Testing a trial state with one node for a particle on the 3-sphere

(a) A particle on the unit 3-sphere has H = −∇² + V with V = cos²θ (ħ²/2m = 1), where θ is the angle from a pole. E₀ < E₁ < … are its levels among functions of θ alone. Here ∇²ψ = ψ″ + 2ψ′ cot θ, with weight sin²θ. With c = cos θ ∈ [−1, 1], V = c². The state ψ = 1/3 + c has as many nodes as the eigenfunction of E₁, and mean energy C. Prove or refute the claim E₁ ≤ C.
(b) As in (a), with V = 10 cos²θ (which becomes 10c²) and ψ = 1/4 + c.

Bounds are rounded outwards (lower ones down, upper ones up). Gaps and percentages come from the rounded numbers as printed.

(a) The variational principle covers the trial state only if it is orthogonal to the exact lowest state. Here ψ′ = −sin θ. Averaging over the normalized measure, ⟨cⁿ⁺²⟩/⟨cⁿ⟩ = (n + 1)/(n + 4) and odd moments vanish, so ⟨c²⟩ = 1/4 and ⟨c⁴⟩ = 1/8. Then
  norm = ⟨c² + 2c/3 + 1/9⟩ = 1/4 + 1/9 = 13/36
  kinetic = ⟨−c² + 1⟩ = −1/4 + 1 = 3/4
  potential = ⟨c⁴ + 2c³/3 + c²/9⟩ = 1/8 + 1/36 = 11/72
so C = (3/4 + 11/72)/(13/36) = 5/2 = 2.5.

Without V, level n is n(n + 2). Since
  V = c² ≥ 0
min–max gives E₁ ≥ 3. That exceeds C, so the claim is false.

A second Ritz value is always an upper bound. Take φ = 1 and the orthogonal χ = c. Matrix elements are taken as (g, Hh) = ∫(g′h′ + Vgh). Averaging over the normalized measure, ⟨cⁿ⁺²⟩/⟨cⁿ⟩ = (n + 1)/(n + 4) and odd moments vanish, so ⟨c²⟩ = 1/4 and ⟨c⁴⟩ = 1/8. Then
  (φ, Hφ) = ⟨c²⟩ = 1/4
  (φ, Hχ) = ⟨c³⟩ = 0
  (χ, Hχ) = ⟨c⁴ − c² + 1⟩ = 1/8 − 1/4 + 1 = 7/8
  ‖χ‖² = ⟨c²⟩ = 1/4
The Ritz values solve (E − 1/4)(E − 7/2) = 0, so E₀ ≤ 1/4 = 0.25 and E₁ ≤ 7/2 = 3.5.

So 3.00 ≤ E₁ ≤ 3.50, a gap of 15% of the spacing E₁ − E₀ (3.25). Numerically (uncertified) E₁ ≈ 3.495. On the same scale the lower bound misses it by 15%, and the upper by 0.15%.

(b) Here ψ′ = −sin θ. Averaging over the normalized measure, ⟨cⁿ⁺²⟩/⟨cⁿ⟩ = (n + 1)/(n + 4) and odd moments vanish, so ⟨c²⟩ = 1/4 and ⟨c⁴⟩ = 1/8. Then
  norm = ⟨c² + c/2 + 1/16⟩ = 1/4 + 1/16 = 5/16
  kinetic = ⟨−c² + 1⟩ = −1/4 + 1 = 3/4
  potential = ⟨10c⁴ + 5c³ + 5c²/8⟩ = 5/4 + 5/32 = 45/32
so C = (3/4 + 45/32)/(5/16) = 69/10 = 6.9.

Let ξ = P exp(−∫W dθ) have one node in 0 < θ < π. States that vanish at ξ's node form a subspace of codimension one, on which Barta's argument works on each side, so E₁ ≥ inf U with U = Hξ/ξ = V + div W − W² + (2WP′ − ∇²P)/P and div W = W′ + 2W cot θ. W is chosen to cancel the pole, and primes mean d/dθ. Take P = c and W = −(3c/2) sin θ. Then
  2WP′ − ∇²P = 6c − 3c³ = (6 − 3c²)c
  V + div W − W² = 9c⁴/4 + 7c²/4 + 3/2
  U = 9c⁴/4 − 5c²/4 + 15/2
  U − 293/40 = 9c⁴/4 − 5c²/4 + 7/40 = (9/4)(c² − 5/18)² + 1/720 ≥ 0
so E₁ ≥ 293/40 > 7.32. That exceeds C, so the claim is false.

Take φ = 1 and the orthogonal χ = c. Averaging over the normalized measure, ⟨cⁿ⁺²⟩/⟨cⁿ⟩ = (n + 1)/(n + 4) and odd moments vanish, so ⟨c²⟩ = 1/4 and ⟨c⁴⟩ = 1/8. Then
  (φ, Hφ) = ⟨10c²⟩ = 5/2
  (φ, Hχ) = ⟨10c³⟩ = 0
  (χ, Hχ) = ⟨10c⁴ − c² + 1⟩ = 5/4 − 1/4 + 1 = 2
  ‖χ‖² = ⟨c²⟩ = 1/4
The Ritz values solve (E − 5/2)(E − 8) = 0, so E₀ ≤ 5/2 = 2.5 and E₁ ≤ 8.

So 7.32 ≤ E₁ ≤ 8.00, a gap of 12% of the spacing E₁ − E₀ (5.57). Numerically (uncertified) E₁ ≈ 7.492. On the same scale the lower bound misses it by 3.1%, and the upper by 9.1%.